Casimir inequalities for the spin-(5/2, 3/2) Heisenberg asymmetric sawtooth chain

Each cell n ∈ ℤ has spins aₙ and bₙ of lengths 5/2 and 3/2 (ħ = 1), and

H = Σₙ [2 aₙ·bₙ − bₙ·aₙ₊₁ + aₙ·aₙ₊₁].

Bound the ground-state energy per cell, e, in exact rationals by adding angular momenta.

Bounds and percentage ranges are rounded outwards (lower ends down, upper ends up), but a fraction's decimal after ≈ is rounded to the nearest. The gap and percentages come from the printed bounds.

Averaged over n, let x = ⟨aₙ·bₙ⟩, y = ⟨bₙ·aₙ₊₁⟩ and z = ⟨aₙ·aₙ₊₁⟩, so that e = 2x − y + z. A block here is two groups of spins, with one coupling inside each and one between them. The pairs in a group of total length A add up to [A(A + 1) − Σs(s + 1)]/2, and groups of lengths A ≥ B have a scalar product in [−B(A + 1), AB]. A block's lowest level is a linear inequality on the means, and a linear program combines these.

Single bonds give x ≥ −21/4, y ≤ 15/4 and z ≥ −35/4, so e ≥ −21/2 − 15/4 − 35/4 = −23.

Blocks of three spins:
- a₁·(b₁ + a₂) ≥ −5/2×(4 + 1), so x + z ≥ −25/2 (the last optimum had −14).
Then e = x + (x + z) − y ≥ −21/4 − 25/2 − 15/4 = −43/2 = −21.5. An optimal point is x = −21/4, y = 15/4, z = −29/4.

Blocks of four spins:
- a₂·(a₁ + b₂ + a₃) ≥ −5/2×(13/2 + 1), so x + 2z ≥ −75/4 (was −79/4).
Then e = (3/2)x + (1/2)(x + 2z) − y ≥ −63/8 − 75/8 − 15/4 = −21. An optimal point is x = −21/4, y = 15/4, z = −27/4. Such blocks of five or six gain nothing in x, y and z alone.

All two-group blocks of up to six among seven consecutive spins (ordered a₁, b₁, a₂, …), with 12 unknowns, stay at −21.

From above, take products of blocks in which two groups at full length are coupled to their least total spin. The projection theorem gives the moments, and a bond between blocks has their product. Periods of 1, 2, 3 and 4 cells were searched.
- Single spins, repeated every two cells: point a₁, b₂ up and b₁, a₂ down. Then x = −15/4, y = 15/4 and z = −25/4, so e ≤ −35/2 = −17.5.
- Pairs: nothing lower was found.
- Up to five spins, repeated every four cells: couple b₂ + a₃ + b₄ + a₅ (spin 8) with a₄ to total spin 11/2, pointing up, so that, for example, ⟨b₂·a₄⟩ = −135/32, ⟨a₃·a₄⟩ = −225/32, ⟨bᶻ₂⟩ = 297/208, ⟨aᶻ₃⟩ = 495/208 and ⟨aᶻ₄⟩ = −55/26; point b₁, a₂, b₃ down. Then x = (−3×1485/416 − 135/32)/4 = −3105/832, y = (3×15/4 + 165/52)/4 = 375/104 and z = (−2×2475/416 − 2×225/32)/4 = −675/104, so e ≤ −7305/416 ≈ −17.5601.

Numerically, weighted clusters of 6 spins certify e ≥ −19.852 (0.2 s for the best cluster tried), and a matrix-product state of bond dimension 32 certifies e ≤ −19.483 (1 s). The gap between the rational bounds −21 and −7305/416 is 3.44, about 18% of |e| ≈ 19.483. By the numerical bounds, the rational lower bound's own error is 33 to 45% of that gap.

The matrix-product state has x = −4.699, y = 3.541 and z = −6.544 (uncertified). Its excess over −21 is the sum of each inequality's slack times its multiplier:

inequality | slack | multiplier | product
x ≥ −21/4 | 0.551 | 3/2 | 0.827
x + 2z ≥ −75/4 | 0.963 | 1/2 | 0.482
y ≤ 15/4 | 0.209 | 1 | 0.209

These products, from the rounded means, add up to 1.518.

With coupling J on the z bonds, e = 2x − y + Jz. Other blocks then matter too:
- a₂·(a₁ + a₃) ≥ −5/2×(5 + 1), so z ≥ −15/2.

J | optimal x, y, z | e ≥
0 to 4 | −21/4, 15/4, −27/4 | −57/4 − (27/4)J
4 to 8 | −15/4, 15/4, −15/2 | −45/4 − (15/2)J